Ranking eight arrangements of LiH₃⁴⁺ at R = 1.5 bohr

Two electrons (three for doublets and quartets) move in the continuum around fixed charges Z = 3, 1, 1 and 1. In atomic units Ĥ is the sum of h = −∇²/2 − ΣZ/r for each electron and the Coulomb energies among the electrons and among the centres. With R = 1.5, the shapes are:
(a) H(1), Li, H(2) and H(3) lie on a line in that order, with spacing R (C∞v)
(b) Li, H(1), H(2) and H(3) lie on a line in that order, with spacing R (C∞v)
(c) H(1), Li, H(2) and H(3) lie on a line in that order, with spacings R, 2R/3 and R (C∞v)
(d) Li, H(1), H(2) and H(3) lie on a line in that order, with spacings R, 2R/3 and R (C∞v)
(e) H(1), Li, H(2) and H(3) lie on a line in that order, with spacings R, 3R/2 and R (C∞v)
(f) Li, H(1), H(2) and H(3) lie on a line in that order, with spacings R, 3R/2 and R (C∞v)
(g) H(1), Li, H(2) and H(3) lie on a line in that order, with spacings R, 2R and R (C∞v)
(h) Li, H(1), H(2) and H(3) lie on a line in that order, with spacings R, 2R and R (C∞v)
How are their lowest singlets, triplets, doublets and quartets ordered?

Bounds are rounded outwards (lower ones down, upper ones up). Widths come from the printed bounds.

Each shape's own Coulomb energy, and certified bounds on its lowest one-electron levels, are:

shape | centres' energy | lower bounds on the levels of h
(a) | 1/1.5 + 2·3/1.5 + 1/3 + 3/3 + 1/4.5 ≈ 6.222 | 1σ −6.171, 2σ −3.189, 3σ −2.750
(b) | 2·1/1.5 + 3/1.5 + 1/3 + 3/3 + 3/4.5 ≈ 5.333 | 1σ −5.739, 2σ −3.143, 3σ −2.456
(c) | 3/1 + 1/1.5 + 3/1.5 + 1/2.5 + 3/2.5 + 1/4 ≈ 7.517 | 1σ −6.583, 2σ −3.446, 3σ −2.851
(d) | 1/1 + 1/1.5 + 3/1.5 + 1/2.5 + 3/2.5 + 3/4 ≈ 6.017 | 1σ −5.835, 2σ −3.476, 3σ −2.498
(e) | 1/1.5 + 3/1.5 + 3/2.25 + 1/3.75 + 3/3.75 + 1/5.25 ≈ 5.257 | 1σ −5.881, 2σ −2.802, 3σ −2.618
(f) | 1/1.5 + 3/1.5 + 1/2.25 + 1/3.75 + 3/3.75 + 3/5.25 ≈ 4.749 | 1σ −5.641, 2σ −2.857, 3σ −2.307
(g) | 1/1.5 + 3/1.5 + 3/3 + 1/4.5 + 3/4.5 + 1/6 ≈ 4.722 | 1σ −5.727, 2σ −2.628, 3σ −2.396
(h) | 1/1.5 + 3/1.5 + 1/3 + 1/4.5 + 3/4.5 + 3/6 ≈ 4.389 | 1σ −5.569, 2σ −2.711, 3σ −2.142

The electrons' repulsion is positive, so filling those levels gives a lower bound, called bare. Bazley's bound restores part of the repulsion, by the Cauchy–Schwarz inequality 1/r₁₂ ≥ (Q r₁₂ Q)⁻¹ on a set Q of orbital pairs. Correlated Gaussians give the upper bound. If that lies below Bazley's bound ρ on the next level of the same symmetry (or a later one, if several are treated together), their residual, weighted by the inverse kinetic energy, gives a third lower bound (Temple and Lehmann). The lowest singlet has no node and so is totally symmetric, while for other spins the lower bounds are taken over every symmetry and Gaussians are tried in the likeliest. The leading configurations' weights are uncertified. Energies below include the centres' own, unrounded. Each enclosure's width is divided by the difference between the table's highest and lowest upper bounds, and braces group overlapping enclosures.

singlet | lowest found | bare | Bazley | best enclosure | width
(a) | ¹Σ⁺ (1σ)² 96% | −6.120 | −4.539 | [−4.4048714, −4.4048610] | 0.00094%
(b) | ¹Σ⁺ (1σ)² 96% | −6.145 | −4.590 | [−4.43665159, −4.43664477] | 0.00061%
(c) | ¹Σ⁺ (1σ)² 97% | −5.650 | −4.050 | [−3.9230962, −3.9230828] | 0.0012%
(d) | ¹Σ⁺ (1σ)² 95% | −5.654 | −4.105 | [−3.9579293, −3.9579181] | 0.0010%
(e) | ¹Σ⁺ (1σ)² 96% | −6.505 | −4.917 | [−4.78666934, −4.78666268] | 0.00060%
(f) | ¹Σ⁺ (1σ)² 96% | −6.533 | −4.965 | [−4.8142693, −4.8142359] | 0.0030%
(g) | ¹Σ⁺ (1σ)² 96% | −6.732 | −5.145 | [−5.0136233, −5.0135927] | 0.0028%
(h) | ¹Σ⁺ (1σ)² 96% | −6.750 | −5.181 | [−5.0335633, −5.0335412] | 0.0020%

So (h) < (g) < (f) < (e) < (b) < (a) < (d) < (c), with (h) the lowest of these by at least 0.0199179. Of 28 comparisons with the upper bounds, the bare bounds settle 0, Bazley's 24 and the best 28. Without the centres' energy the order is (c) < (a) < (e) < (d) < (b) < (g) < (f) < (h).

triplet | lowest found | bare | Bazley | best enclosure | width
(a) | ³Σ⁺ 1σ 2σ 95% | −3.138 | −2.500 | [−2.493347, −2.492913] | 0.029%
(b) | ³Σ⁺ 1σ 2σ 93% | −3.549 | −3.015 | [−3.000462, −3.000264] | 0.013%
(c) | ³Σ⁺ 1σ 2σ 97% | −2.513 | −1.771 | [−1.759180, −1.758692] | 0.032%
(d) | ³Σ⁺ 1σ 2σ 97% | −3.295 | −2.752 | [−2.7397519, −2.7396555] | 0.0064%
(e) | ³Σ⁺ 1σ 2σ 74% | −3.426 | −2.893 | [−2.889395, −2.888709] | 0.046%
(f) | ³Σ⁺ 1σ 2σ 85% | −3.749 | −3.174 | [−3.161270, −3.160737] | 0.035%
(g) | ³Σ⁺ 1σ 3σ 71% | −3.633 | −3.056 | [−3.05306, −3.05138] | 0.11%
(h) | ³Σ⁺ 1σ 2σ 89% | −3.892 | −3.275 | [−3.262563, −3.261776] | 0.052%

So (h) < (f) < (g) < (b) < (e) < (d) < (a) < (c), with (h) the lowest of these by at least 0.100506. Of 28 comparisons with the upper bounds, the bare bounds settle 8, Bazley's 28 and the best 28. Without the centres' energy the order is (c) < (d) < (a) < (b) < (e) < (f) < (g) < (h).

doublet | lowest found | bare | Bazley | best enclosure | width
(a) | ²Σ⁺ | −9.309 | −6.514 | [−6.4006, −6.3690] | 3.7%
(b) | ²Σ⁺ | −9.288 | −6.741 | [−6.5897, −6.5704] | 2.3%
(c) | ²Σ⁺ | −9.096 | −6.056 | [−5.9771, −5.9130] | 7.5%
(d) | ²Σ⁺ | −9.130 | −6.523 | [−6.3662, −6.3550] | 1.3%
(e) | ²Σ⁺ | −9.307 | −6.765 | [−6.6499, −6.6309] | 2.2%
(f) | ²Σ⁺ | −9.390 | −6.848 | [−6.7292, −6.6909] | 4.5%
(g) | ²Σ⁺ | −9.360 | −6.881 | [−6.7619, −6.7471] | 1.7%
(h) | ²Σ⁺ | −9.461 | −6.919 | [−6.8109, −6.7657] | 5.3%

So (h) < (g) < (f) < (e) < (b) < (a) < (d) < (c), with (h) the lowest of these by at least 0.0038. Of 28 comparisons with the upper bounds, the bare bounds settle 0, Bazley's 20 and the best 28. Without the centres' energy the order is (c) < (a) < (d) < {(b), (e)} < {(g), (f)} < (h).

quartet | lowest found | bare | Bazley | best enclosure | width
(a) | ⁴Σ⁺ | −5.888 | −4.266 | [−4.266, −4.2503] | 1.2%
(b) | ⁴Σ⁺ | −6.005 | −4.632 | [−4.6259, −4.5995] | 2.0%
(c) | ⁴Σ⁺ | −5.364 | −3.591 | [−3.591, −3.5708] | 1.5%
(d) | ⁴Σ⁺ | −5.793 | −4.325 | [−4.325, −4.2951] | 2.3%
(e) | ⁴Σ⁺ | −6.044 | −4.622 | [−4.622, −4.6095] | 0.95%
(f) | ⁴Σ⁺ | −6.056 | −4.817 | [−4.8125, −4.7942] | 1.4%
(g) | ⁴Σ⁺ | −6.029 | −4.766 | [−4.766, −4.7541] | 0.91%
(h) | ⁴Σ⁺ | −6.034 | −4.906 | [−4.9006, −4.8849] | 1.2%

So (h) < (f) < (g) < {(b), (e)} < (d) < (a) < (c), with (h) the lowest of these by at least 0.0724. Of 28 comparisons with the upper bounds, the bare bounds settle 0, Bazley's 27 and the best 27. Without the centres' energy the order is (c) < (a) < (d) < (b) < (e) < (f) < (g) < (h).